Planar squeezing of a spin 25: bounds from sums of squares

How closely can a spin have both S_x = 24.5 and S_y = 0? The mean of (S_x − 24.5)² + 0.5 S_y² is that of H + 600.25. On the 51 states of S = 25, with [S_x, S_y] = iS_z,
H = S_x² + 0.5 S_y² − 49 S_x.
Bound the lowest eigenvalue E.

Bounds are rounded outwards (lower ones down, upper ones up). Gaps come from the printed numbers, unless stated otherwise.

A coherent state along the unit vector n has ⟨S_x²⟩ = 612.5 n_x² + 12.5, so ⟨H⟩ = 612.5 n_x² + 306.25 n_y² − 1225 n_x + 18.75. At n = (1, 0, 0), E ≤ −593.75. With m the projection on the unrounded best n, the states m = 24 and 23 lie 12.3 and 26.0 above m = 25, and |⟨25|H|23⟩| ≈ 8.75. Mixing m ≥ 23 gives E ≤ −596.420, m ≥ 21 gives E ≤ −597.150, m ≥ 17 gives E ≤ −597.354 and m ≥ 9 gives E ≤ −597.357.

Berezin–Lieb. H is an integral over coherent-state projectors, which resolve the identity, of a function found by S_x → 26 n_x and S_x² → 26·26.5 n_x² − 13. So E is at least that function's minimum on the sphere. The function is 689 n_x² + 344.5 n_y² − 1274 n_x − 19.5. Completing squares, E ≥ −19.5 − 637²/689 ≥ −608.43.

Real squares. No multiple of the Casimir S_x² + S_y² + S_z² = 650 is needed. Completing each square, E ≥ 0 − 24.5² ≥ −600.25. Equality would need the sharp values S_x = 24.5 and S_y = 0, against ΔS_y ΔS_z ≥ |⟨S_x⟩|/2 = 12.25.

Complex squares are positive too, and bring in the commutators:
A = 1.016 S_x − 24.455, A†A = 1.032256 S_x² − 49.69256 S_x + 598.047025,
B = 0.016 S_z − 0.09 iS_y, B†B = 0.0081 S_y² + 0.000256 S_z² − 0.00144 S_x.
With 0.016 times the Casimir,
H + 10.4 = 1.016 S_x² + 0.516 S_y² + 0.016 S_z² − 49 S_x = A†A/1.016 + B†B/0.016 + r S_y² − 24.455²/1.016,
where r = 0.516 − 0.09²/0.016 ≈ 0.0098 > 0. So E ≥ −10.4 − 24.455²/1.016 ≥ −599.03.

Diagonalization gives E ≤ −597.35775, which is about 3.61 below the best coherent state's −593.750. Gaps are shares of that 3.61. The ground state's unrounded moments give ⟨A†A/1.016⟩ ≈ 1.2, ⟨B†B/0.016⟩ ≈ 0.42 and ⟨r S_y²⟩ ≈ 0.038. The best sums of squares of polynomials of degree d in the spin give these bounds, beside the (uncertified) moments of their dual solutions. Each row has its own certificate, which isn't printed, so d = 1 can beat the rounded squares above.
d | operators | E ≥ | gap | ⟨S_x²⟩ | ⟨S_y²⟩ | ⟨S_z²⟩ | ⟨S_x⟩ | time
1 | 4 | −599.00820 | 46% | 579.41 | 2.12 | 68.47 | 24.07 | 30 ms
2 | 9 | −597.36181 | 0.11% | 606.04 | 3.93 | 40.03 | 24.60 | 70 ms
3 | 16 | −597.35779 | 0.0011% | 606.19 | 3.94 | 39.87 | 24.60 | 0.2 s
exact | – | −597.35776 | – | 606.19 | 3.94 | 39.87 | 24.60 | –

For other spins, with the linear terms multiplied by S/25, the energy, that scale and each method's gap are below. The row S = 25 uses the figures above, and the others unrounded ones.
S | E ≤ | scale | Berezin–Lieb | real squares | d = 1 | d = 2
6 | −33.55 | 0.498 | 795% | 204% | 109% | 0.019%
25/2 | −148.30 | 1.43 | 454% | 122% | 66% | 0.060%
25 | −597.35 | 3.61 | 307% | 80% | 46% | 0.11%
50 | −2396.17 | 8.42 | 235% | 57% | 36% | 0.22%
100 | −9595.40 | 18.1 | 204% | 47% | 35% | 1.6%